Anticommuting sets for the Majorana–Hubbard model on an infinite chain of linked squares

The γᵢ are Hermitian, with γᵢγⱼ + γⱼγᵢ = 2δᵢⱼ, and both fermion parities are allowed. A string is a Hermitian product such as iγ₁γ₂, and squares to 1. H is the sum of h over all shifts of the site numbers by multiples of 4. Enclose the ground-state energy per cell, e₀, for
  (a) h = iγ₁γ₂ + iγ₁γ₃ − iγ₂γ₄ − iγ₃γ₄ + iγ₄γ₅ − γ₁γ₂γ₃γ₄
  (b) h = iγ₁γ₂ + iγ₁γ₃ + iγ₂γ₄ + iγ₃γ₄ + iγ₄γ₅ + 2γ₁γ₂γ₃γ₄
  (c) h = −2iγ₁γ₂ − 2iγ₁γ₃ − 2iγ₂γ₄ − 2iγ₃γ₄ + 2iγ₄γ₅ + 3γ₁γ₂γ₃γ₄

Bounds are rounded outwards (lower ones down, upper ones up). Percentages come from the rounded numbers as printed.

(a) Giving each term its own lowest eigenvalue, e₀ ≥ −6. After averaging the state over shifts, a string and its shifts have the same mean. These terms anticommute:
  iγ₁γ₂ with iγ₁γ₃, iγ₂γ₄
  iγ₁γ₃ with iγ₃γ₄
  iγ₂γ₄ with iγ₃γ₄, iγ₄γ₅
  iγ₃γ₄ with iγ₄γ₅
  iγ₄γ₅ with γ₁γ₂γ₃γ₄, iγ₅γ₆, iγ₅γ₇, γ₅γ₆γ₇γ₈
A sum Σ aP of mutually anticommuting strings squares to Σ a², so it is at least −√(Σ a²). Splitting the terms into such groups,
  iγ₁γ₂ + iγ₁γ₃ ≥ −√(1 + 1) = −√2
  −iγ₂γ₄ − iγ₃γ₄ + iγ₄γ₅ ≥ −√(1 + 1 + 1) = −√3
  −γ₁γ₂γ₃γ₄ ≥ −1
and e₀ ≥ −1 − √2 − √3 ≥ −4.1463.

Putting a = ⟨P⟩ gives Σ⟨P⟩² ≤ 1 on any such set. These inequalities can be added with weights, even where the sets overlap. The weighted sets
  3 × {iγ₂γ₄, iγ₃γ₄, iγ₄γ₅}
  2 × {iγ₄γ₅, γ₁γ₂γ₃γ₄}
  3 × {iγ₄γ₅, iγ₅γ₆, iγ₅γ₇}
add up to 3⟨iγ₁γ₂⟩² + 3⟨iγ₁γ₃⟩² + 3⟨iγ₂γ₄⟩² + 3⟨iγ₃γ₄⟩² + 8⟨iγ₄γ₅⟩² + 2⟨γ₁γ₂γ₃γ₄⟩² ≤ 8. By Cauchy–Schwarz, with each squared coupling divided by its coefficient in that sum,
  ⟨h⟩² ≤ 8·(1/3 + 1/3 + 1/3 + 1/3 + 1/8 + 1/2) = 47/3,
so e₀ ≥ −3.9582.

For an upper bound, start from the uniform mixture with iγ₁γ₂ = −1, γ₁γ₂γ₃γ₄ = 1, repeated every four sites. With c = cos θ and s = sin θ, U = exp(iθG/2) has U†PU = cP + i·sPG if P anticommutes with G. Apply U, with all its repeats, for
  G = iγ₄γ₆, c₁ = 24/25, s₁ = 7/25
Only products of the fixed strings have nonzero means in the starting state, so ⟨iγ₁γ₂⟩ = −c₁ = −24/25, ⟨iγ₁γ₃⟩ = ⟨iγ₂γ₄⟩ = 0, ⟨iγ₃γ₄⟩ = c₁ = 24/25, ⟨iγ₄γ₅⟩ = −s₁ = −7/25, ⟨γ₁γ₂γ₃γ₄⟩ = c₁² = 576/625. This gives ⟨h⟩ = −24/25 − 24/25 − 7/25 − 576/625 = −3.1216.

Hence −3.9582 ≤ e₀ ≤ −3.1216, a gap of 27% of the trial energy's depth below the spectrum's mean (at 0). A ring of 16 sites gives −3.143 (uncertified).

(b) Term by term, e₀ ≥ −7. Grouping the terms,
  iγ₁γ₂ + iγ₁γ₃ ≥ −√(1 + 1) = −√2
  iγ₂γ₄ + iγ₃γ₄ ≥ −√(1 + 1) = −√2
  2γ₁γ₂γ₃γ₄ + iγ₄γ₅ ≥ −√(4 + 1) = −√5
and e₀ ≥ −2√2 − √5 ≥ −5.0645.

The weighted sets
  2 × {iγ₂γ₄, iγ₃γ₄, iγ₄γ₅}
  3 × {iγ₄γ₅, γ₁γ₂γ₃γ₄}
  2 × {iγ₄γ₅, iγ₅γ₆, iγ₅γ₇}
add up to 2⟨iγ₁γ₂⟩² + 2⟨iγ₁γ₃⟩² + 2⟨iγ₂γ₄⟩² + 2⟨iγ₃γ₄⟩² + 7⟨iγ₄γ₅⟩² + 3⟨γ₁γ₂γ₃γ₄⟩² ≤ 7. By Cauchy–Schwarz,
  ⟨h⟩² ≤ 7·(1/2 + 1/2 + 1/2 + 1/2 + 1/7 + 4/3) = 73/3,
so e₀ ≥ −4.9329.

For an upper bound, start from the uniform mixture with iγ₁γ₂ = γ₁γ₂γ₃γ₄ = −1, repeated every four sites. Apply U, with all its repeats, for
  G = iγ₄γ₆, c₁ = 40/41, s₁ = 9/41
Then ⟨iγ₁γ₂⟩ = ⟨iγ₃γ₄⟩ = −c₁ = −40/41, ⟨iγ₁γ₃⟩ = ⟨iγ₂γ₄⟩ = 0, ⟨iγ₄γ₅⟩ = −s₁ = −9/41, ⟨γ₁γ₂γ₃γ₄⟩ = −c₁² = −1600/1681. This gives ⟨h⟩ = −40/41 − 40/41 − 9/41 + 2·(−1600/1681) = −6849/1681 ≤ −4.0743.

Hence −4.9329 ≤ e₀ ≤ −4.0743, a gap of 21% of the trial energy's depth below the spectrum's mean (at 0). A ring of 16 sites gives −4.088.

(c) Term by term, e₀ ≥ −13. Grouping the terms,
  −2iγ₁γ₂ − 2iγ₁γ₃ ≥ −√(4 + 4) = −2√2
  −2iγ₂γ₄ − 2iγ₃γ₄ ≥ −√(4 + 4) = −2√2
  3γ₁γ₂γ₃γ₄ + 2iγ₄γ₅ ≥ −√(9 + 4) = −√13
and e₀ ≥ −4√2 − √13 ≥ −9.2625.

The weighted sets
  1 × {iγ₂γ₄, iγ₃γ₄, iγ₄γ₅}
  1 × {iγ₄γ₅, γ₁γ₂γ₃γ₄}
  1 × {iγ₄γ₅, iγ₅γ₆, iγ₅γ₇}
add up to ⟨iγ₁γ₂⟩² + ⟨iγ₁γ₃⟩² + ⟨iγ₂γ₄⟩² + ⟨iγ₃γ₄⟩² + 3⟨iγ₄γ₅⟩² + ⟨γ₁γ₂γ₃γ₄⟩² ≤ 3. By Cauchy–Schwarz,
  ⟨h⟩² ≤ 3·(4 + 4 + 4 + 4 + 4/3 + 9) = 79,
so e₀ ≥ −√79 ≥ −8.8882.

For an upper bound, start from the uniform mixture with iγ₁γ₂ = 1, γ₁γ₂γ₃γ₄ = −1, repeated every four sites. Apply U, with all its repeats, for
  G = iγ₄γ₆, c₁ = 40/41, s₁ = −9/41
Then ⟨iγ₁γ₂⟩ = ⟨iγ₃γ₄⟩ = c₁ = 40/41, ⟨iγ₁γ₃⟩ = ⟨iγ₂γ₄⟩ = 0, ⟨iγ₄γ₅⟩ = s₁ = −9/41, ⟨γ₁γ₂γ₃γ₄⟩ = −c₁² = −1600/1681. This gives ⟨h⟩ = −2·(40/41) − 2·(40/41) + 2·(−9/41) + 3·(−1600/1681) ≤ −7.1969.

Hence −8.8882 ≤ e₀ ≤ −7.1969, a gap of 24% of the trial energy's depth below the spectrum's mean (at 0). A ring of 16 sites gives −7.218.